Eight particles with a power-law potential in two dimensions: the lowest level of each permutation symmetry

Eight particles of equal mass move in the two-dimensional continuum at zero total momentum, with H = Σpᵢ²/2m + Σv(rᵢⱼ) over 28 pairs and v(r) = r³. Units are ħ = m = 1. Functions of their positions are sorted by Young diagrams, from the symmetric [8] to the antisymmetric [1,1,1,1,1,1,1,1]. Bound the bottom E of the spectrum for each diagram with at most four rows. Which orderings follow?

Bounds and ranges are rounded outwards (lower ends down, upper ends up). Gaps come from the printed numbers.

Pairs. At zero total momentum H is the sum over pairs of ap² + v with a = 2/8 (Hall–Post), so an even pair is above that operator's lowest even level, and an odd pair above its lowest odd one. These are at least 0.952 and 2.084. On average, even pairs outnumber odd ones by the diagram's content, Σ(column − row).
Stars. H is also half the sum, over each choice of a central particle, of the others moving independently around it in ap² + v with a = 1/7 (Lévy-Leblond). They must fill its levels as if each column of the diagram were one kind of fermion. Let Fₙ be the sum of the lowest n states; labels such as 1p count the levels within a partial wave. A column of length n then contributes [(8 − n)Fₙ + nFₙ₋₁]/2. The lowest states are at or above 0.680 (1s), 1.490 (1p ×2) and 2.379 (1d ×2).
diagram | content | even, odd pairs | pairs: E ≥
[8] | 28 | 28, 0 | 26.65
[7,1] | 20 | 24, 4 | 31.18
[6,2] | 14 | 21, 7 | 34.58
[6,1,1] | 12 | 20, 8 | 35.71
[5,3] | 10 | 19, 9 | 36.84
[5,2,1] | 7 | 17.5, 10.5 | 38.54
[5,1,1,1] | 4 | 16, 12 | 40.24
[4,4] | 8 | 18, 10 | 37.97
[4,3,1] | 4 | 16, 12 | 40.24
[4,2,2] | 2 | 15, 13 | 41.37
[4,2,1,1] | 0 | 14, 14 | 42.50
[3,3,2] | 0 | 14, 14 | 42.50
[3,3,1,1] | −2 | 13, 15 | 43.63
[3,2,2,1] | −4 | 12, 16 | 44.76
[2,2,2,2] | −8 | 10, 18 | 47.03
Stars beat pairs for none of these; for [2,2,2,2] they give 4 F₄ + 4 F₃ ≥ 38.79.

Upper bounds come from one determinant for each column, a product that has exactly that symmetry because the columns fill nested sets of oscillator orbitals, the lowest being exp(−r²/2s), filled in the order x, y, xx, xy, …. With Q quanta, their internal kinetic energy is (Q + 7)/2s, and their potential energy is a sum of Talmi integrals Iₖ, the means of v in the densities r²ᵏ exp(−r²/2s). As v is convex in r², any tangent α + λr² lies below it, and that solvable problem bounds E from the same side (envelope theory). The gap to the best lower bound is relative to the trial state's kinetic energy.
diagram | Q | ⟨V⟩ | s | E ≤ | envelope: E ≥ | gap
[8] | 0 | 28I₀ | 0.218 | 26.78 | 23.88 | 0.81%
[7,1] | 1 | 24I₀ + 4I₁ | 0.213 | 31.35 | 28.04 | 0.91%
[6,2] | 2 | (83/4)I₀ + (13/2)I₁ + (3/4)I₂ | 0.208 | 36.01 | 32.29 | 6.6%
[6,1,1] | 2 | 20I₀ + 8I₁ | 0.209 | 35.91 | 32.29 | 0.93%
[5,3] | 3 | (73/4)I₀ + (15/2)I₁ + (9/4)I₂ | 0.205 | 40.74 | 36.65 | 16%
[5,2,1] | 3 | 17I₀ + 10I₁ + I₂ | 0.205 | 40.58 | 36.65 | 8.4%
[5,1,1,1] | 4 | (31/2)I₀ + (45/4)I₁ − I₂ + (9/4)I₃ | 0.201 | 45.67 | 41.09 | 17%
[4,4] | 4 | (33/2)I₀ + 7I₁ + (9/2)I₂ | 0.201 | 45.56 | 41.09 | 16%
[4,3,1] | 4 | (59/4)I₀ + (21/2)I₁ + (11/4)I₂ | 0.202 | 45.34 | 41.09 | 16%
[4,2,2] | 4 | 14I₀ + 12I₁ + 2I₂ | 0.203 | 45.24 | 41.09 | 14%
[4,2,1,1] | 5 | (209/16)I₀ + (209/16)I₁ − (21/16)I₂ + (51/16)I₃ | 0.198 | 50.48 | 45.61 | 16%
[3,3,2] | 5 | 12I₀ + 12I₁ + 4I₂ | 0.2 | 50.01 | 45.61 | 15%
[3,3,1,1] | 6 | (91/8)I₀ + (107/8)I₁ − (7/8)I₂ + (33/8)I₃ | 0.196 | 55.37 | 50.21 | 16%
[3,2,2,1] | 6 | (83/8)I₀ + (117/8)I₁ − (3/8)I₂ + (27/8)I₃ | 0.196 | 55.17 | 50.21 | 15%
[2,2,2,2] | 8 | (489/64)I₀ + (255/16)I₁ − (37/32)I₂ + (63/16)I₃ + (105/64)I₄ | 0.191 | 65.34 | 59.62 | 15%

What follows. The bounds order 91 of the 105 pairs of diagrams, through chains of these steps: [8] is below [7,1]; [7,1] is below [6,2] and [6,1,1]; [6,2] and [6,1,1] are below [5,3] and [5,2,1]; [5,3] and [5,2,1] are below [5,1,1,1], [4,4], [4,3,1] and [4,2,2]; [5,1,1,1] and [3,3,2] are below [3,3,1,1] and [3,2,2,1]; [4,4], [4,3,1] and [4,2,2] are below [4,2,1,1] and [3,3,2]; and more. Among them are [6,1,1] < [5,3], [6,1,1] < [4,4] and [5,2,1] < [4,4], where neither diagram comes from the other by moving boxes downwards. The step from [8] to [7,1] costs between 4.40 and 4.70.